The dipole polarizability of a Coulomb well with a repulsive 1/r² core, in two dimensions

One particle moves in the 2D continuum with H = −½∇² + V and V = 1/(2r²) − 3/(2r). The positive function ψ = r exp(−r) solves Hψ = Eψ with E = −1/2, and so is the ground state. For W = r cos φ, bound α = 2⟨Wψ|(H − E)⁻¹|Wψ⟩/⟨ψ|ψ⟩ from both sides, using only averages in ψ. Bounds are rounded outwards. Widths are taken from the printed bounds; other table entries, intermediate steps and diagnostics use unrounded values.

As an exception, percentages come from the printed numbers.

The density ψ² has ⟨r⟩ = 2, ⟨r²⟩ = 5, ⟨r³⟩ = 15 and ⟨r⁴⟩ = 105/2. With u = rψ′/ψ, ⟨u²⟩ = 2, ⟨u²r⟩ = 7 and ⟨u²r²⟩ = 55/2, and by parts ⟨2urᵏ⟩ = −(k + 2)⟨rᵏ⟩. The angular factor Y = cos φ has mean square 1/2, and −r²∇²Y = Y.

For a trial response Fψ, the energy above E is ½⟨|∇F|²⟩, so Hylleraas's principle reads α ≥ ⟨4FW − |∇F|²⟩. With F = f(r)Y this is (1/2)⟨4fr − f′² − f²/r²⟩. The best multiple of r gives Kirkwood's α ≥ (1/2)×10²/2 = 25. Adding r² gives the matrix [2, 6; 6, 25] and source v = (10, 30), so f = 5r and α ≥ (1/2)×50 = 25.

From above, take any flow J that carries the induced charge, −∇·(ψ²J) = 2ψ²W. Then ⟨4FW − |∇F|²⟩ = ⟨|J|² − |J − ∇F|²⟩, so α ≤ ⟨|J|²⟩ (Thomson's principle), with no need for a gap. For J = aY r̂ + br∇Y, any a(r) fixes b = 2r² + ra′ + (1 + 2u)a, and α ≤ (1/2)⟨a² + b²⟩. A purely angular flow gives α ≤ 2⟨r⁴⟩ = 105. For a = c, the bound is (1/2)[210 − 2×30c + Bc²], with B = 4×2 − 2 = 6. At c = 5 it is α ≤ 30. Two terms have B = [6, 16; 16, 55] and the source 3v, so a = 105/37 + 30r/37 and α ≤ 960/37 ≈ 25.946.

With n terms on each side (powers 1, 2, 3, 4, … in f, and one lower in a):
n | ms | α ≥ | α ≤ | width/α
1 | 0.7 | 25.0 | 30.0 | 19%
2 | 3 | 25.00 | 25.95 | 3.7%
3 | 3 | 25.35 | 25.87 | 2.0%
4 | 5 | 25.51 | 25.84 | 1.3%
6 | 12 | 25.66 | 25.81 | 0.58%
8 | 20 | 25.717 | 25.795 | 0.30%
12 | 44 | 25.756 | 25.788 | 0.12%

Before rounding, the width is exactly ⟨|J − ∇F|²⟩. Kirkwood's value, 25, is 3.0% too low. Read backwards with the last row, Unsöld's α ≤ 2⟨W²⟩/Δ limits the gap Δ from E to this channel's spectrum to at most 0.1942. The continuum is 1/2 above E, so the channel holds a bound state.